Slicing a valley into transverse oscillators

(a) A particle in two dimensions has H = −∇² + V with V = 2x⁴ − x³ + 16x⁴y² (ħ²/2m = 1). E₀ is its lowest energy. Bound E₀ from below by solving for y at fixed x, and from above by a trial state.
(b) As in (a), with V = 2x⁴ − 3x³ + 16x⁴y².
(c) As in (a), with V = 2x⁴ − 4x³ + 16x⁴y².

Bounds are rounded outwards (lower ones down, upper ones up). Gaps and percentages come from the rounded numbers as printed.

(a) At fixed x the y oscillator has energy at least 4x². So E₀ is at least the lowest level of a particle on the line, for which now V = 2x⁴ − x³ + 4x². For real W(x), integrating ‖ψ′ + Wψ‖² by parts gives H = A†A + U, with A = d/dx + W and U = V + W′ − W². As A†A ≥ 0, E₀ ≥ inf U, and a number lies under U if the difference can be written with no negative term.

With W = ax, U = 2x⁴ − x³ + (4 − a²)x² + a, and inf U is largest near a = 2.06. For W = 2x,
  W′ = 2 and W² = 4x²
  U = 2x⁴ − x³ + 2
  U − 1238/625 = 2x⁴ − x³ + 12/625 = (x − 2/5)²[2(x + 3/20)² + 3/40] + x²/25 ≥ 0
so E₀ ≥ 1238/625 > 1.98.

With W = kx² + bx + a, U = (2 − k²)x⁴ − (2bk + 1)x³ + (−2ak − b² + 4)x² + (2k − 2ab)x + b − a², and inf U is largest near a = −0.0820, b = 2.20 and k = −0.135. For W = −x²/16 + 9x/4 − 1/16,
  W′ = 9/4 − x/8 and W² = x⁴/256 − 9x³/32 + 649x²/128 − 9x/32 + 1/256
  U = 511x⁴/256 − 23x³/32 − 137x²/128 + 5x/32 + 575/256
  U − 2 = (511/256)(x² − 92x/511 − 1/3)² + (1/14)(x − 7/12)² + 871x²/7008 ≥ 0
so E₀ ≥ 2.

Upper bound, in the plane. Under ψ², let x and y be independent Gaussians with variances α and β, and means x₀ and 0. The Gaussian has ⟨H⟩ = 1/(4α) + 1/(4β) + 2x₀⁴ − x₀³ + 12x₀²α − 3x₀α + 6α² + β(16x₀⁴ + 96x₀²α + 48α²), and α = 1/6, β = 1/2 and x₀ = 0 give E₀ ≤ 3/2 + 1/2 + 1/6 + 2/3 = 17/6 < 2.84.

So 2.00 ≤ E₀ ≤ 2.84, a gap of 32% of the zero-point energy (2.60). Numerically (uncertified) E₀ ≈ 2.589. On the same scale the lower bounds 1.98 and 2.00 miss it by 23% and 23%, and the upper by 9.7%. The problem on the line has its level near 2.269, so slicing causes 54% of the best lower bound's miss.

(b) At fixed x the y oscillator has energy at least 4x². So E₀ is at least the lowest level of a particle on the line, for which now V = 2x⁴ − 3x³ + 4x².

With W = ax, U = 2x⁴ − 3x³ + (4 − a²)x² + a, and inf U is largest near a = 1.70. For W = 5x/3,
  W′ = 5/3 and W² = 25x²/9
  U = 2x⁴ − 3x³ + 11x²/9 + 5/3
  U − 5/3 = 2x⁴ − 3x³ + 11x²/9 = 2x²(x − 3/4)² + 7x²/72 ≥ 0
so E₀ ≥ 5/3 > 1.66.

With W = kx² + bx + a, U = (2 − k²)x⁴ − (2bk + 3)x³ + (−2ak − b² + 4)x² + (2k − 2ab)x + b − a², and inf U is largest near a = −0.262, b = 2.09 and k = −0.400. For W = −x²/2 + 2x − 1/4,
  W′ = 2 − x and W² = x⁴/4 − 2x³ + 17x²/4 − x + 1/16
  U = 7x⁴/4 − x³ − x²/4 + 31/16
  U − 11/6 = 7x⁴/4 − x³ − x²/4 + 5/48 = (7/4)(x² − 2x/7 − 1/6)² + (4/21)(x − 7/16)² + 11/576 ≥ 0
so E₀ ≥ 11/6 > 1.83.

Upper bound, in the plane. The Gaussian has ⟨H⟩ = 1/(4α) + 1/(4β) + 2x₀⁴ − 3x₀³ + 12x₀²α − 9x₀α + 6α² + β(16x₀⁴ + 96x₀²α + 48α²), and α = 1/6, β = 1/3 and x₀ = 1/6 give E₀ ≤ 3/2 + 3/4 − 13/324 + 145/243 = 682/243 < 2.81.

So 1.83 ≤ E₀ ≤ 2.81, a gap of 28% of the zero-point energy (3.53). Numerically (uncertified) E₀ ≈ 2.465. On the same scale the lower bounds 1.66 and 1.83 miss it by 23% and 18%, and the upper by 9.8%. The problem on the line has its level near 2.130, so slicing causes 53% of the best lower bound's miss.

(c) At fixed x the y oscillator has energy at least 4x². So E₀ is at least the lowest level of a particle on the line, for which now V = 2x⁴ − 4x³ + 4x².

With W = ax, U = 2x⁴ − 4x³ + (4 − a²)x² + a, and inf U is largest near a = 1.41. For W = 4x/3,
  W′ = 4/3 and W² = 16x²/9
  U = 2x⁴ − 4x³ + 20x²/9 + 4/3
  U − 4/3 = 2x⁴ − 4x³ + 20x²/9 = 2x²(x − 1)² + 2x²/9 ≥ 0
so E₀ ≥ 4/3 > 1.33.

With W = kx² + bx + a, U = (2 − k²)x⁴ − (2bk + 4)x³ + (−2ak − b² + 4)x² + (2k − 2ab)x + b − a², and inf U is largest near a = −0.373, b = 1.95 and k = −0.504. For W = −2x²/5 + 2x − 2/5,
  W′ = 2 − 4x/5 and W² = 4x⁴/25 − 8x³/5 + 108x²/25 − 8x/5 + 4/25
  U = 46x⁴/25 − 12x³/5 − 8x²/25 + 4x/5 + 46/25
  U − 8/5 = 46x⁴/25 − 12x³/5 − 8x²/25 + 4x/5 + 6/25 = (x − 1)²[(46/25)(x + 8/23)² + 2/115] + 4x²/25 ≥ 0
so E₀ ≥ 8/5 = 1.6.

Upper bound, in the plane. The Gaussian has ⟨H⟩ = 1/(4α) + 1/(4β) + 2x₀⁴ − 4x₀³ + 12x₀²α − 12x₀α + 6α² + β(16x₀⁴ + 96x₀²α + 48α²), and α = 1/6, β = 1/3 and x₀ = 1/6 give E₀ ≤ 3/2 + 3/4 − 83/648 + 145/243 = 5285/1944 < 2.72.

So 1.60 ≤ E₀ ≤ 2.72, a gap of 20% of the zero-point energy (5.70). Numerically (uncertified) E₀ ≈ 2.320. On the same scale the lower bounds 1.33 and 1.60 miss it by 17% and 13%, and the upper by 7.0%. The problem on the line has its level near 1.972, so slicing causes 48% of the best lower bound's miss.